Lehmann's bounds on three ³Σu⁺ levels of Li₄¹⁰⁺ (line with spacings R, 2R and R, R = 0.8 bohr)

Two electrons move in the continuum around fixed nuclei: Li(1), Li(2), Li(3) and Li(4) lie on a line in that order, with spacings R, 2R and R, where R = 0.8. In atomic units Ĥ = h₁ + h₂ + 1/r₁₂, with h = −∇²/2 − 3/r_Li(1) − 3/r_Li(2) − 3/r_Li(3) − 3/r_Li(4). Energies omit the nuclear repulsion, 2·9/0.8 + 9/1.6 + 2·9/2.4 + 9/3.2 = 38.4375. The point group is D∞h, of whose rotations about the z axis only multiples of 45° are used to sort the states. In the sector ³Σu⁺ (transforming like z), the levels are E₀ ≤ E₁ ≤ …, with each multiplet counted once. Enclose the lowest few together.

Energy bounds are rounded outwards (lower ones and ρ down, upper ones up), and certified gaps are rounded up. Heights above E₀ and their percentages come from the printed bounds.

The states of h below −3.61 are counted by the eigenvalues above 1 of its Birman–Schwinger kernel. Expanding that in 2024 Sturmians, with a bound on the rest, shows that eigenvalue number 24 is at most 0.98, so there are only 23: 5×σg + 4×σu + 3×πu + 2×πg + δg + δu. Gaussian orbitals |i⟩ approximate those, and πg + σg + πu more allow for correlation. Bounds on their residuals prove h ≥ Σ eᵢ|i⟩⟨i| − 3.61(1 − P), where P projects on all 28. These are the main ones used below, with their radius about the centre of charge, their mean inverse distance from each kind of centre (which shows where they sit) and their e:

orbital | √⟨r²⟩ | ⟨1/r_Li(1)⟩ | ⟨1/r_Li(2)⟩ | e
1σg | 1.18 | 1.14 | 1.61 | −11.884
1σu | 1.23 | 1.22 | 1.59 | −11.754
2σg | 1.40 | 1.39 | 1.13 | −9.123
2σu | 1.46 | 1.44 | 1.29 | −8.674
3σg | 1.3 | 0.69 | 1.11 | −6.070
3σu | 1.9 | 0.66 | 0.68 | −4.975
4σg | 1.6 | 0.71 | 0.78 | −4.916

Without repulsion a configuration has its bare energy, the sum of its e. A state with an electron outside P is only known to lie above −11.884 − 3.61 = −15.494, a ceiling on every bound from these orbitals. Bazley's projection restores part of the repulsion: by Cauchy–Schwarz, 1/r₁₂ is at least the operator that is (Q r₁₂ Q)⁻¹ on a set Q of configurations and 0 elsewhere, so that replacement lowers every level.

Alone in Q, a configuration is lifted by 1/⟨r₁₂⟩, which is less than its true ⟨1/r₁₂⟩, while the others stay at their bare energies. The lowest few are:

sector | configuration | bare | ⟨r₁₂⟩ | bare + 1/⟨r₁₂⟩ | ⟨1/r₁₂⟩
³Σu⁺ | 1σg 1σu | −11.884 − 11.754 = −23.638 | 2.206 | −23.18 | 0.487
³Σu⁺ | 1σu 2σg | −11.754 − 9.123 = −20.877 | 1.735 | −20.30 | 0.791
³Σu⁺ | 1σg 2σu | −11.884 − 8.674 = −20.558 | 1.691 | −19.97 | 0.801
³Σu⁺ | 1σu 3σg | −11.754 − 6.070 = −17.824 | 1.677 | −17.23 | 0.730
³Σu⁺ | 2σg 2σu | −9.123 − 8.674 = −17.797 | 2.503 | −17.40 | 0.472
³Σu⁺ | 1σg 3σu | −11.884 − 4.975 = −16.859 | 2.073 | −16.38 | 0.598
³Σu⁺ | 1σu 4σg | −11.754 − 4.916 = −16.670 | 1.861 | −16.13 | 0.686

That projection supplies a ρ ≤ Eₙ. Take the lowest n Ritz functions ψ of K correlated Gaussians, with upper bounds λ and residuals r = (Ĥ − λ)ψ. If their matrix of (Ĥ − x)(Ĥ − ρ) has k negative eigenvalues, then at least k levels lie between x and ρ, so Eₙ₋ₖ > x. That is Lehmann's bound. Even with half its kinetic energy, h is certified to stay above −21. So with T the electrons' kinetic energy and any s > 0, Ĥ + c ≥ (T + s)/2 for c = 42 + s/2. Dividing the product by Ĥ + c gives a weighted bound, in which (ρ + c)μ takes the place of ‖r‖² when x is near λ, for a certified μ ≥ 2⟨r|(T + s)⁻¹|r⟩. For comparison, "one by one" estimates the gap from applying that to single functions from the top down, each taking as its ρ the better of the result for the level above and Bazley's bound on it.

³Σu⁺ has 6·4 (σg⊗σu) + 4·3 (πu⊗πg) + 1·1 (δg⊗δu) = 37 configurations. With Q made from the lowest orbitals:

orbitals | size of Q | E₀ ≥ | E₁ ≥ | E₂ ≥ | E₃ ≥
2 | 1 | −23.185 | −20.877 | −20.558 | −17.824
3 | 2 | −23.167 | −20.558 | −20.268 | −17.824
4 | 4 | −23.161 | −20.290 | −19.725 | −17.824
7 | 6 | −23.161 | −20.283 | −19.704 | −17.357
11 | 13 | −23.160 | −20.274 | −19.695 | −17.345
23 | 27 | −23.159 | −20.271 | −19.680 | −17.341
25 | 30 | −23.159 | −20.271 | −19.680 | −17.341
28 | 37 | −23.159 | −20.270 | −19.677 | −17.340

Take n = 3, ρ = −17.34, s = 10 and c = 47. In brackets is each Ritz value's gap to its weighted lower bound, with both rounded outwards:

K | λ₀ | λ₁ | λ₂ | seconds
12 | −23.025 (1.760) | −20.102 (4.121) | −19.352 (3.074) | 0.6
24 | −23.108 (0.435) | −20.203 (0.917) | −19.560 (1.093) | 1.3
48 | −23.144 (0.067) | −20.245 (0.162) | −19.596 (0.258) | 2.9
96 | −23.1489 (0.0070) | −20.251 (0.020) | −19.604 (0.037) | 11
192 | −23.14939 (0.00070) | −20.2526 (0.0019) | −19.6051 (0.0040) | 43
384 | −23.149439 (0.000066) | −20.25270 (0.00020) | −19.60523 (0.00047) | 190

At K = 384, the certified gaps compare with the estimates from the matrix's diagonal alone:

level | ‖r‖²/(ρ − λ) | unweighted gap | μ(ρ + c)/(ρ − λ) | weighted gap | one by one
E₀ | 0.800/5.809439 ≈ 0.14 | 0.14 | 1.28×10⁻⁵·29.66/5.809439 ≈ 6.5×10⁻⁵ | 0.000066 | 0.00012
E₁ | 0.806/2.91270 ≈ 0.28 | 0.28 | 1.92×10⁻⁵·29.66/2.91270 ≈ 0.00020 | 0.00020 | 0.00081
E₂ | 0.833/2.26523 ≈ 0.37 | 0.37 | 3.49×10⁻⁵·29.66/2.26523 ≈ 0.00046 | 0.00047 | 0.00046

level | leading configurations (uncertified) | best enclosure | height above E₀
E₀ | 1σg 1σu over 99% | [−23.149505, −23.149439] | —
E₁ | 1σu 2σg 74%, 1σg 2σu 24% | [−20.25290, −20.25270] | [2.896539, 2.896805] (±0.0046%)
E₂ | 1σg 2σu 74%, 1σu 2σg 24% | [−19.60570, −19.60523] | [3.543739, 3.544275] (±0.0076%)